A two-dimensional donor with Rashba coupling, in a Zeeman field

In effective atomic units, H = ½p² + ½(σ_xp_y − σ_yp_x) − ½σ_z − 1/r, with Pauli matrices σ. Enclose E, the lowest level with J_z = L_z + σ_z/2 = −3/2, in the 2D continuum.

Bounds, including intermediate ones, are rounded outwards (lower ones down, upper ones up), and each ε up to which W ≥ 0 is proved is rounded down. Gaps and percentages come from the printed numbers.

Without the attraction, H₀ has the lowest band ½p² − √((½p_y)² + (½p_x)² + 0.5²). At its minimum the spin lies along the field, and the energy is E₀ = −0.5.

Absorbing the coupling into a matrix gauge field costs at most (0.25 + 0.25)/2, so the diamagnetic inequality gives E ≥ −2 − 0.25 − 0.5 = −2.75. Giving 0.325p² to the attraction puts its lowest level in this sector, n = 3/2, at −(2/9)/0.65. Then the band of H₀ − 0.325p² starts at −0.5²/0.7 − 0.35·0.5²/0.5 = −149/280. Together, E ≥ −0.8741. From above, the trial function r e^(−λr) with n, m, spin = 3/2, −1, ↓ has ⟨H⟩ = 0.5λ² − (2/3)λ + 0.5, and λ = 0.67 gives E ≤ 0.2778.

To prove E ≥ ε, show that H − ε has no negative eigenvalue. For a share t of the kinetic energy, write H − ε = [t(p² + λ²)/2 − 1/r] + W. The bracket is diagonal in the Sturmians, which are Coulomb functions with the common exponent λ and ⟨1/r⟩ = 1. Its entries are tλn − 1, with n = radial nodes + |m| + ½, so only the first few are negative. If W ≥ 0, then W ≥ WP(PWP)⁻¹PW for any projector P (Aronszajn), and with P on a few Sturmians that leaves a finite matrix. For one function φ, with w = ⟨s, Wφ⟩ on each Sturmian s, the determinant changes sign, so that one negative eigenvalue is lifted, if ⟨φ, Wφ⟩ + Σw²/(tλn − 1) < 0. Sturmians left out of a table have w = 0.

Take t = 0.57, λ = 0.8 and ε = −0.689. Then the band of H₀ − 0.285p² starts at −0.5²/0.86 − 0.43·0.5²/0.5 ≥ −0.50570. That is at least ε + tλ²/2 = −0.5066, so W ≥ 0. For the single Sturmian φ with n, m, spin = 3/2, −1, ↓,
  Wφ = [0.516/r + 0.369 + ½(σ_xp_y − σ_yp_x) − ½σ_z]φ.
The table has each operator's element between s and φ at λ = 1. By scaling, w is their sum with the weights 0.369/0.8 = 0.46125, 0.5 and −0.5/0.8 = −0.625, plus 0.516 for s = φ.
s (n, m, spin) | overlap | σ_xp_y − σ_yp_x | σ_z | w | tλn − 1 | w²/(tλn − 1)
3/2, −1, ↓ | 3/2 | 0 | −3/2 | 2.145 | −0.316 | −14.56
5/2, −1, ↓ | −√3/2 | 0 | √3/2 | −0.9407 | 0.14 | 6.321
5/2, −2, ↑ | 0 | −√3 | 0 | −0.8660 | 0.14 | 5.357
The last column and ⟨φ, Wφ⟩ = 2.145 add up to −0.74 < 0. That lifts the bracket's only negative entry, so E ≥ −0.689.

A mixture φ = Σ c·s does better, at t = 0.6, λ = 0.7 and ε = −0.663. Then the band of H₀ − 0.3p² starts at −0.5²/0.8 − 0.4·0.5²/0.5 = −0.5125. That covers ε + tλ²/2 = −0.516. With ⟨X⟩ for ⟨s, Xφ⟩ at λ = 0.7,
  w = ⟨s, Wφ⟩ = 0.28·n·c + 0.418⟨1⟩ + 0.5⟨σ_xp_y − σ_yp_x⟩ − 0.5⟨σ_z⟩.
s (n, m, spin) | c | ⟨1⟩ | ⟨σ_xp_y − σ_yp_x⟩ | ⟨σ_z⟩ | w | tλn − 1 | w²/(tλn − 1)
3/2, −1, ↓ | 11 | 19.86 | −34.64 | −19.86 | 5.531 | −0.37 | −82.68
5/2, −1, ↓ | 3 | −2.8947 | 0 | 2.8947 | −0.5573 | 0.05 | 6.212
5/2, −2, ↑ | 20 | 71.429 | −19.053 | 71.429 | −1.384 | 0.05 | 38.31
7/2, −1, ↓ | 0 | −6.0609 | 14.142 | 6.0609 | 1.507 | 0.47 | 4.832
7/2, −2, ↑ | 0 | −31.944 | −6.7082 | −31.944 | −0.7347 | 0.47 | 1.148
Here Σ cw = 31.49 and the last column sums to −32.18. Their total is negative, so E ≥ −0.663.

Now P takes all Sturmians with n ≤ N. The upper bound is Rayleigh–Ritz's in the same shells, with its own λ, and both are checked in interval arithmetic.
N | functions | λ | t | lower | upper | gap/binding | seconds, given λ
3/2 | 1 | 0.75 | 0.61 | −0.688 | 0.28 | 6.0 | 0.009
5/2 | 3 | 0.65 | 0.637 | −0.6612 | −0.65922 | 0.012 | 0.01
7/2 | 5 | 0.8 | 0.5 | −0.6600306 | −0.6600114 | 1.2e-4 | 0.009
11/2 | 9 | 0.8 | 0.5 | −0.660021396 | −0.660021309 | 5.4e-7 | 0.009
The binding energy obeys 0.160021309 ≤ E₀ − E ≤ 0.160021396, and relative gaps use its lower end. The earlier lower bounds fall short of the best upper one by 1310% (diamagnetic inequality), 134% (shared kinetic energy), 18% (one-function projection) and 1.9% (mixture).

Perturbation theory from −2/9 adds 0.5 at first order, and −0.5 (|m| = 2) at second order. Its total, −0.222, is above the best upper bound by 274% of the binding energy.

At N = 7/2 and λ = 0.8, a small t leaves more Sturmians with tλn < 1, and a large t makes W ≥ 0 fail sooner:
t | 1/(tλ) | W ≥ 0 is proved up to ε = | lower
0.05 | 25.0 | −0.5160 | none found
0.1 | 12.5 | −0.5320 | none found
0.3 | 4.17 | −0.5960 | −0.704
0.5 | 2.50 | −0.6600 | −0.6600306
0.75 | 1.67 | −0.8650 | −0.866

The best Ritz function's moments (uncertified), with the first trial's in brackets, are ⟨1/r⟩ ≈ 0.325 (0.447), ⟨r⟩ ≈ 3.87 (2.99), ⟨σ_xp_y − σ_yp_x⟩ ≈ −0.464 (0) and ⟨σ_z⟩ ≈ 0.762 (−1.00). The weights of abs(m) = 1 and 2 are 0.1188 and 0.8812.

Other levels, bounded the same way:
sector | level | lower | upper | level − E ≥ | ≤
J_z = 1/2 | 1 | −2.68327 | −2.68326 | −2.02325 | −2.02323
J_z = −1/2 | 1 | −1.85188 | −1.85187 | −1.19186 | −1.19184
J_z = 3/2 | 1 | −0.82370 | −0.82369 | −0.16368 | −0.16366

The sector's lowest level of H + gσ_z is concave in g, and its slope is the mean ⟨σ_z⟩. So the chords between lower bounds at ±g and E ≤ −0.660021309 enclose that mean.
g | lower at g | lower at −g | mean ≥ | ≤
0.1 | −0.589881270 | −0.740766507 | 0.70 | 0.81
0.01 | −0.652450106 | −0.667697513 | 0.757 | 0.768
0.002 | −0.658498600 | −0.661548399 | 0.7613 | 0.7636